Exact dimer ground states of the spin-1 orthogonal-dimer chain

Each cell n ∈ ℤ has spins aₙ, bₙ, cₙ and dₙ of length 1 (ħ = 1), in that order. With Tₙ = aₙ + bₙ and Uₙ = cₙ + dₙ,

H = D + λV, D = Σₙ [0.5 Tₙ² + 0.5 Uₙ²], V = Σₙ [dₙ·Tₙ₊₁ + cₙ·Tₙ].

Singlets on these dimers have energy 0. Bracket the range −λ₋ ≤ λ ≤ λ₊ in which no state is lower.

Bounds are rounded outwards (lower ones down, upper ones up), but values after ≈ are rounded to the nearest. Percentages come from the printed bounds.

If C is a spin, or a sum of spins, outside a dimer of total spin T, and has length at most ℓ, then −r T²/2 ≤ C·T ≤ ℓ T²/2, with r = 1 for ℓ = ½ and ℓ + 1 otherwise, the triplet being the worst case. H ≥ 0 as long as each dimer's term in D pays for its terms in λV.

For λ > 0, the terms of V, grouped by dimer, obey (dₙ₋₁ + cₙ)·Tₙ ≥ −3 Tₙ²/2, so λ₊ ≥ 1/3. H is also the sum of the translates of

0.5 T₂² + 0.25 U₁² + 0.25 U₂² + λ[d₁·T₂ + c₂·T₂],

which on c₁…d₂ first turns negative at |λ| = 0.6304 for total spin 0, 0.5319 for 1, 0.7006 for 2 and 0.9906 for 3 (and no sooner for any other), so λ₊ ≥ 0.531.

Any state with ⟨λV⟩ < 0 wins once |λ| > ⟨D⟩/|⟨V⟩|. Trial states that gained little or nothing are left out. As a product state that repeats every two cells, couple d₁ + c₂ (spin 2) with a₂ to total spin 1, pointing up, so that, for example, ⟨d₁·a₂⟩ = −3/2, ⟨dᶻ₁⟩ = 3/4 and ⟨aᶻ₂⟩ = −1/2; likewise d₂ + c₃ with b₃, pointing down; point a₁ up and b₂ down. Per cell this has ⟨D⟩ = 63/16 and ⟨V⟩ = −9/2, so λ₊ ≤ 7/8 ≈ 0.8750. The best state of a finite run, with singlets elsewhere, gives λ₊ ≤ 0.6717 on c₁…d₂ (total spin 1). Matrix-product states of bond dimension χ give λ₊ ≤ 1.5190/2.5006 ≤ 0.6075 (χ = 4), 1.4792/2.6396 ≤ 0.5604 (χ = 8), 1.4571/2.6069 ≤ 0.559 (χ = 16) and 1.4562/2.6089 ≤ 0.5582 (χ = 32). Sharing each term among its copies in a cluster, equally or optimally, gives these lower bounds on λ₊:

best cluster tried of each length | equal shares | optimized | short of 0.5582 by | time
c₁…c₂ | 0.415 | 0.415 | 26% | 0.04 s
c₁…d₂ | 0.5319 | 0.5319 | 4.7% | 0.07 s
a₁…c₂ | 0.353 | 0.5319 | 4.7% | 0.2 s
a₁…d₂ | 0.432 | 0.532 | 4.7% | 3 s

So 0.532 ≤ λ₊ ≤ 0.5582. The lower bound comes from the row a₁…d₂, and the upper from the state with χ = 32, by separate certificates that are not printed.

For λ < 0, the terms of −V, grouped by dimer, obey −(dₙ₋₁ + cₙ)·Tₙ ≥ −2 Tₙ²/2, so λ₋ ≥ 1/2. H is also the sum of the translates of

0.5 T₂² + 0.25 U₁² + 0.25 U₂² + λ[d₁·T₂ + c₂·T₂],

which on c₁…d₂ first turns negative at |λ| = 0.7119 for total spin 1, 0.9017 for 2, 1.0027 for 3 and 1.1345 for 4 (and no sooner for any other), so λ₋ ≥ 0.711.

As a product state that repeats every two cells, point a₁, b₁, c₁, d₂ up and d₁, a₂, b₂, c₂ down. Per cell this has ⟨D⟩ = 4 and ⟨V⟩ = 4, so λ₋ ≤ 1. Finite runs give λ₋ ≤ 0.8539 on c₁…d₂ (total spin 1). Matrix-product states give λ₋ ≤ 1.4059/1.8106 ≤ 0.7765 (χ = 4), 1.3310/1.7603 ≤ 0.7562 (χ = 8), 1.3242/1.7604 ≤ 0.7523 (χ = 16) and 1.3219/1.7603 ≤ 0.751 (χ = 32). Optimally weighted clusters of up to 8 spins add nothing visible to 0.711. So 0.711 ≤ λ₋ ≤ 0.751. The upper bound comes from the state with χ = 32, by a separate certificate that is not printed.